A sum of squares for six Majorana fermions with eight couplings

The γᵢ are Hermitian, with γᵢγⱼ + γⱼγᵢ = 2δᵢⱼ, and act on 8 states, of both fermion parities. A string is a Hermitian product such as iγ₁γ₂, and squares to 1. Enclose the lowest eigenvalue E₀ of
  (a) H = iγ₃γ₅ + γ₁γ₂γ₃γ₄ − γ₁γ₂γ₃γ₅ + γ₁γ₂γ₃γ₆ − γ₁γ₂γ₄γ₅ + γ₁γ₂γ₄γ₆ − γ₁γ₃γ₄γ₆ − γ₂γ₃γ₅γ₆
  (b) H = −2iγ₃γ₅ + γ₁γ₂γ₃γ₄ − 2γ₁γ₂γ₃γ₅ + 2γ₁γ₂γ₃γ₆ + γ₁γ₂γ₄γ₅ + 2γ₁γ₂γ₄γ₆ + γ₁γ₃γ₄γ₆ − γ₂γ₃γ₅γ₆

Bounds are rounded outwards (lower ones down, upper ones up). Unless stated otherwise, percentages come from the rounded numbers as printed.

(a) Giving each term its own lowest eigenvalue, E₀ ≥ −8. The aim is to write the energy as a constant plus squares A†A, whose means cannot be negative. Take
  A₁ = 6 + 4iγ₃γ₅ + 2γ₁γ₂γ₃γ₄ + γ₁γ₂γ₃γ₆ − 4γ₁γ₃γ₄γ₆
    A₁² = 73 + 48iγ₃γ₅ + 24γ₁γ₂γ₃γ₄ + 12γ₁γ₂γ₃γ₆ − 48γ₁γ₃γ₄γ₆
  A₂ = γ₂ + 4γ₁γ₂γ₅ − 5γ₁γ₃γ₆ + 2γ₂γ₅γ₆
    A₂†A₂ = 46 + 10γ₁γ₂γ₃γ₆ − 40γ₂γ₃γ₅γ₆ − 20γ₁γ₂γ₃γ₅
  A₃ = γ₃ + 3γ₅ − γ₄ − 3γ₆ + 2γ₁γ₂γ₃ + 4γ₁γ₂γ₄
    A₃†A₃ = 40 + 12γ₁γ₂γ₃γ₄ − 12γ₁γ₂γ₃γ₅ − 24γ₁γ₂γ₄γ₅ + 12γ₁γ₂γ₃γ₆ + 24γ₁γ₂γ₄γ₆
Let W = 5A₁² + 6A₂†A₂ + 10A₃†A₃, and compare it with the energy term by term:
operator | coefficient in W | in 240H
iγ₃γ₅ | 5·48 = 240 | 240
γ₁γ₂γ₃γ₄ | 5·24 + 10·12 = 240 | 240
γ₁γ₂γ₃γ₅ | 6·(−20) + 10·(−12) = −240 | −240
γ₁γ₂γ₃γ₆ | 5·12 + 6·10 + 10·12 = 240 | 240
γ₁γ₂γ₄γ₅ | 10·(−24) = −240 | −240
γ₁γ₂γ₄γ₆ | 10·24 = 240 | 240
γ₁γ₃γ₄γ₆ | 5·(−48) = −240 | −240
γ₂γ₃γ₅γ₆ | 6·(−40) = −240 | −240
1 | 5·73 + 6·46 + 10·40 = 1041 | 0
So 240H = W − 1041. As ⟨W⟩ ≥ 0, E₀ ≥ −4.3375.

For an upper bound, start from the state with iγ₁γ₄ = iγ₃γ₅ = −1, iγ₂γ₆ = 1. With c = cos θ and s = sin θ, U = exp(iθG/2) has U†PU = cP + i·sPG if P anticommutes with G. Apply U in turn for
  G = iγ₂γ₃, c₁ = 21/29, s₁ = −20/29
  G = iγ₃γ₄, c₂ = 12/13, s₂ = −5/13
  G = iγ₃γ₆, c₃ = 12/13, s₃ = 5/13
Only products of the fixed strings have nonzero means in the starting state, so ⟨iγ₃γ₅⟩ = ⟨γ₁γ₂γ₄γ₆⟩ = −c₁c₂c₃ = −3024/4901, ⟨γ₁γ₂γ₃γ₄⟩ = −c₁c₂s₃ = −1260/4901, ⟨γ₁γ₂γ₃γ₅⟩ = s₁s₂c₃ = 1200/4901, ⟨γ₁γ₂γ₃γ₆⟩ = c₁s₂ = −105/377, ⟨γ₁γ₂γ₄γ₅⟩ = −s₁c₂ = 240/377, ⟨γ₁γ₃γ₄γ₆⟩ = −s₁ = 20/29, ⟨γ₂γ₃γ₅γ₆⟩ = c₂ = 12/13. This gives ⟨H⟩ = −3024/4901 − 1260/4901 − 1200/4901 − 105/377 − 240/377 − 3024/4901 − 20/29 − 12/13 ≤ −4.2638.

Hence −4.3375 ≤ E₀ ≤ −4.2638, a gap of 1.7% of the trial energy's depth below the spectrum's mean (at 0). Numerically (uncertified) E₀ ≈ −4.3166, so the upper bound has 72% of the slack. Of the unrounded lower bound's slack in the ground state, in shares rounded to add up, the squares in turn hold 17%, 43%, 40%.

(b) Term by term, E₀ ≥ −12. Take
  A₁ = 4 + 10γ₁γ₂γ₃γ₆ − 3γ₂γ₄ + 4γ₃γ₄ − 2γ₄γ₆ − 4iγ₁γ₂γ₅γ₆
    A₁†A₁ = 161 + 80γ₁γ₂γ₃γ₆ + 60γ₁γ₃γ₄γ₆ + 80γ₁γ₂γ₄γ₆ + 40γ₁γ₂γ₃γ₄ − 80iγ₃γ₅ + 32iγ₁γ₂γ₃γ₄γ₅γ₆
  A₂ = 2γ₅ + 2γ₁γ₂γ₃ − γ₁γ₂γ₄ − γ₂γ₃γ₆
    A₂†A₂ = 10 − 8γ₁γ₂γ₃γ₅ + 4γ₁γ₂γ₄γ₅ − 4γ₂γ₃γ₅γ₆ − 2γ₁γ₃γ₄γ₆
Let W = A₁†A₁ + 10A₂†A₂:
operator | in W | in 40H
iγ₃γ₅ | −80 | −80
γ₁γ₂γ₃γ₄ | 40 | 40
γ₁γ₂γ₃γ₅ | 10·(−8) = −80 | −80
γ₁γ₂γ₃γ₆ | 80 | 80
γ₁γ₂γ₄γ₅ | 10·4 = 40 | 40
γ₁γ₂γ₄γ₆ | 80 | 80
γ₁γ₃γ₄γ₆ | 60 + 10·(−2) = 40 | 40
γ₂γ₃γ₅γ₆ | 10·(−4) = −40 | −40
iγ₁γ₂γ₃γ₄γ₅γ₆ | 32 | 0
1 | 161 + 10·10 = 261 | 0
So 40H = W − 261 − 32iγ₁γ₂γ₃γ₄γ₅γ₆. As ⟨W⟩ ≥ 0 and no string's mean exceeds 1 in size, E₀ ≥ (−261 − 32)/40 = −7.325.

For an upper bound, start from the state with iγ₁γ₂ = iγ₄γ₆ = −1, iγ₃γ₅ = 1. Apply U in turn for
  G = iγ₃γ₄, c₁ = 15/17, s₁ = −8/17
  G = iγ₁γ₆, c₂ = 12/13, s₂ = −5/13
  G = iγ₂γ₃, c₃ = 24/25, s₃ = 7/25
Then ⟨iγ₃γ₅⟩ = c₁c₃ = 72/85, ⟨γ₁γ₂γ₃γ₄⟩ = 0, ⟨γ₁γ₂γ₃γ₅⟩ = c₁c₂ = 180/221, ⟨γ₁γ₂γ₃γ₆⟩ = s₁ = −8/17, ⟨γ₁γ₂γ₄γ₅⟩ = s₁c₂c₃ + s₂s₃ = −223/425, ⟨γ₁γ₂γ₄γ₆⟩ = −c₁c₃ = −72/85, ⟨γ₁γ₃γ₄γ₆⟩ = −c₁s₃ = −21/85, ⟨γ₂γ₃γ₅γ₆⟩ = −c₁s₂ = 75/221. This gives ⟨H⟩ = −2·(72/85) − 2·(180/221) + 2·(−8/17) − 223/425 + 2·(−72/85) − 21/85 − 75/221 ≤ −7.0695.

Hence −7.325 ≤ E₀ ≤ −7.0695, a gap of 3.6% of the trial energy's depth below the spectrum's mean (at 0). Numerically E₀ ≈ −7.1781, so the lower bound has 57% of the slack. The squares hold 9%, 91%, and the leftover terms 0%.